A four-state model of the kinetic energy of SCl, bounded by hand

SCl has a bond of 2.00 Å, with z pointing from S to Cl. Take the Coulomb Hamiltonian Ĥ of 9 electrons (24 more are frozen) in 8 orbitals: 9σ² 3π⁴ 4π³ of Hartree–Fock (ROHF) in cc-pVTZ, and the 3 virtual combinations with the largest summed exchange integrals with them. A is the kinetic energy, ½Σp² over the 9 active electrons (in Eh).

Keep only the ROHF determinant Φ and the normalized parts 3π² → 1δ² of ĤΦ, 9σ → 10σ of AΦ and 9σ² → 10σ² of ĤΦ. In that order, rounding defines a finite model. With rows separated by semicolons, the energy above Φ's, in 0.01 Eh, is
H = [0, 21, 0, 10; 21, 236, 0, 0; 0, 0, 66, 2; 10, 0, 2, 115],
and A = 18.989 + 0.1B, with
B = [0, 0, 6, 0; 0, 8, 0, 0; 6, 0, 16, 6; 0, 0, 6, 31].
Enclose ⟨B⟩ in the lowest eigenvector ψ of H, whose eigenvalue is E₀. Bounds are rounded outwards.

The bounds on s² and 2sΔ, and the second proof's energy U, are rounded up before they are used. Widths and the percentage come from the printed numbers.

Without its first row and column, H has Gershgorin discs that start at 236, 66 − 2 = 64 and 115 − 2 = 113. By interlacing, its second eigenvalue is at least β = 64. The discs of B give −6 ≤ B ≤ 37. A trial vector with mean energy U and variance σ² is within an angle of ψ whose sine s obeys s² ≤ σ²/(σ² + (β − U)²). If B has mean b and variance Δ² in it, splitting ψ along and across it gives b − 2sΔ − s²(b + 6) ≤ ⟨B⟩ ≤ b + 2sΔ + s²(37 − b).

Φ itself has U = b = 0, σ² = 21² + 10² = 541 and Δ² = 6² = 36. So s² ≤ 541/(541 + 64²) ≈ 0.117, 2sΔ ≤ 4.11, and ⟨B⟩ lies in [−5, 9].

First-order perturbation theory gives (1, −21/236, 0/66, −10/115), and 20 times that rounds to v = (20, −2, 0, −2). Then v·v = 408, Hv = (−62, −52, −4, −30) and Bv = (0, −16, 108, −62), so U = −1076/408 ≈ −2.6373, σ² = 7464/408 − U² ≈ 11.339, b = 156/408 ≈ 0.382 and Δ² = 15764/408 − b² ≈ 38.49. So s² ≤ 11.339/(11.339 + 66.637²) ≈ 0.00255, 2sΔ ≤ 0.627, and ⟨B⟩ lies in [−0.3, 1.2].

Correcting each entry but the first by its residual over H_ii − U gives (20, −2 + 57.3/238.6, 4/68.6, −2 + 35.3/117.6), and 5 times that rounds to v = (100, −9, 0, −9). Then v·v = 10162, Hv = (−279, −24, −18, −35) and Bv = (0, −72, 546, −279), so U = −27369/10162 ≈ −2.693269, σ² = 79966/10162 − U² ≈ 0.61542, b = 3159/10162 ≈ 0.311 and Δ² = 381141/10162 − b² ≈ 37.41. So s² ≤ 0.61542/(0.61542 + 66.693²) ≈ 0.000139, 2sΔ ≤ 0.145, and ⟨B⟩ lies in [0.16, 0.47].

A second proof needs no gap. If H + λB − L is positive, its mean in ψ gives λ⟨B⟩ ≥ L − E₀ ≥ L − U, with U = −2.6932 from the last v. Each L is just under the lowest eigenvalue of H + λB, found numerically, at the best of 12 round λ of each sign. For λ = 0.1 and L = −2.6718 that matrix is [2.6718, 21, 0.6, 10; 21, 239.4718, 0, 0; 0.6, 0, 70.2718, 2.6; 10, 0, 2.6, 120.7718]. Eliminating from the last row up, exactly but shown rounded, leaves [1.84379, 21, 0.38472; 21, 239.4718, 0; 0.38472, 0, 70.21583], then [1.84168, 21; 21, 239.4718], and finally 1.84168 − 21²/239.4718 ≈ 0.0001. All pivots are positive, so ⟨B⟩ ≥ (−2.6718 + 2.6932)/0.1 = 0.214.

For λ = −0.1 and L = −2.7337 that matrix is [2.7337, 21, −0.6, 10; 21, 237.9337, 0, 0; −0.6, 0, 67.1337, 1.4; 10, 0, 1.4, 114.6337]. Eliminating from the last row up, exactly but shown rounded, leaves [1.86136, 21, −0.72213; 21, 237.9337, 0; −0.72213, 0, 67.1166], then [1.85359, 21; 21, 237.9337], and finally 1.85359 − 21²/237.9337 ≈ 0.0001. All pivots are positive, so ⟨B⟩ ≤ (−2.7337 + 2.6932)/(−0.1) = 0.405.

The second proof's interval is 1.6 times narrower than the first proof's best. Together they put ⟨B⟩ in [0.214, 0.405], and this model's ⟨A⟩ in [19.0104, 19.0295] Eh. Diagonalization (uncertified) gives E₀ = −2.6976, a second eigenvalue of 65.9 against β = 64, and ⟨B⟩ = 0.309, of whose size the width is 62%. With all ²B₂ states of these orbitals, ⟨A⟩ would be 19.02; the bounds cover neither the truncation nor the rounding.